Which solvable potential comes closest to a regularized Yukawa well?

In the continuum in three dimensions, H = −∇² + V(r) (ħ = 1, mass ½), with V(r) = −80(e^(−r) − e^(−3r))/r. With n radial nodes, bound the levels (n = 0, ℓ = 3), (n = 1, ℓ = 2), (n = 2, ℓ = 1) and (n = 0, ℓ = 4) by pointwise comparison with solvable potentials. Errors, in brackets, are relative to the binding energy.

Bounds are rounded outwards (lower ones down, upper ones up). Errors and the gap come from the printed numbers.

Let U be V plus the centrifugal term. If U − W ≥ c everywhere, min–max puts each level above c plus W's level, and U − W ≤ c puts it below. Each c is proved in interval arithmetic, for rounded parameters. Only some of the forms tried are listed. On each side the last is the best, leaving aside any that barely improves on a simpler one. Errors are measured from the middle of the node count's interval.

For n = 0, ℓ = 3, U = −80(e^(−r) − e^(−3r))/r + 12/r², and a validated node count gives −9.633 < E < −9.632.
- The Pöschl–Teller form, W = α²s(s − 1)/sinh²(αr) − α²b(b + 1) sech²(αr), has the level −α²(b − s − 2n)² if b > s + 2n. With α = 1.3, s = 3.47 and b = 5.46: W = 14.484821/sinh²(1.3r) − 59.609004 sech²(1.3r) and U − W ≥ −3.133, tightest at r ≈ 0.55 and 1.1. Adding −(1.3·1.99)² ≈ −6.693 gives E ≥ −9.83 (2.1%).
- Pöschl–Teller, with α = 1.3, s = 4 and b = 6.3: W = 20.28/sinh²(1.3r) − 77.7231 sech²(1.3r) and U − W ≤ 0.403, tightest at r ≈ 0.75 and 4.3. Adding −(1.3·2.3)² ≈ −8.940 gives E ≤ −8.53 (11%).
- The Kratzer form, W = s(s − 1)/r² − b/r, has the level −b²/(2n + 2s)². With s = 4.92 and b = 57.7: W = 19.2864/r² − 57.7/r and U − W ≤ 24.973, tightest at r ≈ 0.44 and 0.98. Adding −(57.7/9.84)² ≈ −34.384 gives E ≤ −9.41 (2.3%).
- The Eckart form, W = s(s − 1)α²/sinh²(αr) − bα coth(αr), has the level −b²/(2n + 2s)² − α²(n + s)² if b > 2α(n + s)². With α = 0.59, s = 5.27 and b = 71.1: W = 7.83325949/sinh²(0.59r) − 41.949 coth(0.59r) and U − W ≤ 45.665, tightest at r ≈ 1.1. Adding −(71.1/10.54)² − 3.1093² ≈ −55.173 gives E ≤ −9.50 (1.4%).
The gap is 3.4%. This is how far the two best curves lie from U:
r | 0.44 | 0.64 | 0.91 | 1.2 | 1.7
probability inside r | 2% | 15% | 51% | 82% | 98%
Pöschl–Teller, below | 0.533 | 0.066 | 0.051 | 0.065 | 1.062
Eckart, above | 0.662 | 0.030 | 0.035 | 0.014 | 0.460

For n = 1, ℓ = 2, U = −80(e^(−r) − e^(−3r))/r + 6/r², and a validated node count gives −6.938 < E < −6.937.
- Eckart, with α = 0.41, s = 3 and b = 40.2: W = 1.0086/sinh²(0.41r) − 16.482 coth(0.41r) and U − W ≥ 16.464, tightest at r ≈ 0.76 and ∞. Adding −(40.2/8)² − 1.64² ≈ −27.940 gives E ≥ −11.48 (65%).
- Pöschl–Teller, with α = 1.3, s = 2.56 and b = 6.04: W = 6.749184/sinh²(1.3r) − 71.861504 sech²(1.3r) and U − W ≥ −3.808, tightest at r ≈ 0.37 and 1.3. Adding −(1.3·1.48)² ≈ −3.702 gives E ≥ −7.51 (8.3%).
- Pöschl–Teller, with α = 1.2, s = 3 and b = 6.75: W = 8.64/sinh²(1.2r) − 75.33 sech²(1.2r) and U − W ≤ 0.18, tightest at r ≈ 0.83 and 5.4. Adding −(1.2·1.75)² ≈ −4.410 gives E ≤ −4.23 (39%).
- Kratzer, with s = 3.96 and b = 52.1: W = 11.7216/r² − 52.1/r and U − W ≤ 21.19, tightest at r ≈ 0.33 and 1.2. Adding −(52.1/9.92)² ≈ −27.584 gives E ≤ −6.39 (7.9%).
- Eckart, with α = 0.5, s = 4.22 and b = 61: W = 3.3971/sinh²(0.5r) − 30.5 coth(0.5r) and U − W ≤ 34.404, tightest at r ≈ 0.39 and 1.4. Adding −(61/10.44)² − 2.61² ≈ −40.952 gives E ≤ −6.54 (5.7%).

For n = 2, ℓ = 1, U = −80(e^(−r) − e^(−3r))/r + 2/r², and a validated node count gives −4.392 < E < −4.391.
- Pöschl–Teller, with α = 1.3, s = 1.67 and b = 6.75: W = 1.890941/sinh²(1.3r) − 88.408125 sech²(1.3r) and U − W ≥ −3.713, tightest at r ≈ 0.24 and 1.5. Adding −(1.3·1.08)² ≈ −1.971 gives E ≥ −5.69 (30%).
- Pöschl–Teller, with α = 1.1, s = 2 and b = 7.07: W = 2.42/sinh²(1.1r) − 69.036429 sech²(1.1r) and U − W ≤ 0.031, tightest at r ≈ 0.96 and 7.0. Adding −(1.1·1.07)² ≈ −1.385 gives E ≤ −1.35 (69%).
- Kratzer, with s = 3.01 and b = 44.9: W = 6.0501/r² − 44.9/r and U − W ≤ 16.827, tightest at r ≈ 0.24 and 1.5. Adding −(44.9/10.02)² ≈ −20.080 gives E ≤ −3.25 (26%).
- Eckart, with α = 0.5, s = 3.32 and b = 53.9: W = 1.9256/sinh²(0.5r) − 26.95 coth(0.5r) and U − W ≤ 29.276, tightest at r ≈ 1.7. Adding −(53.9/10.64)² − 2.66² ≈ −32.738 gives E ≤ −3.46 (21%).

For n = 0, ℓ = 4, U = −80(e^(−r) − e^(−3r))/r + 20/r², and a validated node count gives −1.0913 < E < −1.0912.
- Pöschl–Teller, with α = 1.2, s = 4.31 and b = 5.26: W = 20.543184/sinh²(1.2r) − 47.415744 sech²(1.2r) and U − W ≥ −0.006, tightest at r ≈ 1.1 and ∞. Adding −(1.2·0.95)² ≈ −1.300 gives E ≥ −1.31 (20%).
- Eckart, with α = 0.84, s = 6.62 and b = 94.9: W = 26.25142464/sinh²(0.84r) − 79.716 coth(0.84r) and U − W ≤ 81.258, tightest at r ≈ 1.6. Adding −(94.9/13.24)² − 5.5608² ≈ −82.2980 gives E ≤ −1.040 (4.7%).

By these comparisons, the step from (n = 0, ℓ = 3) up to (n = 1, ℓ = 2) is between 1.9 and 3.3, which proves their order.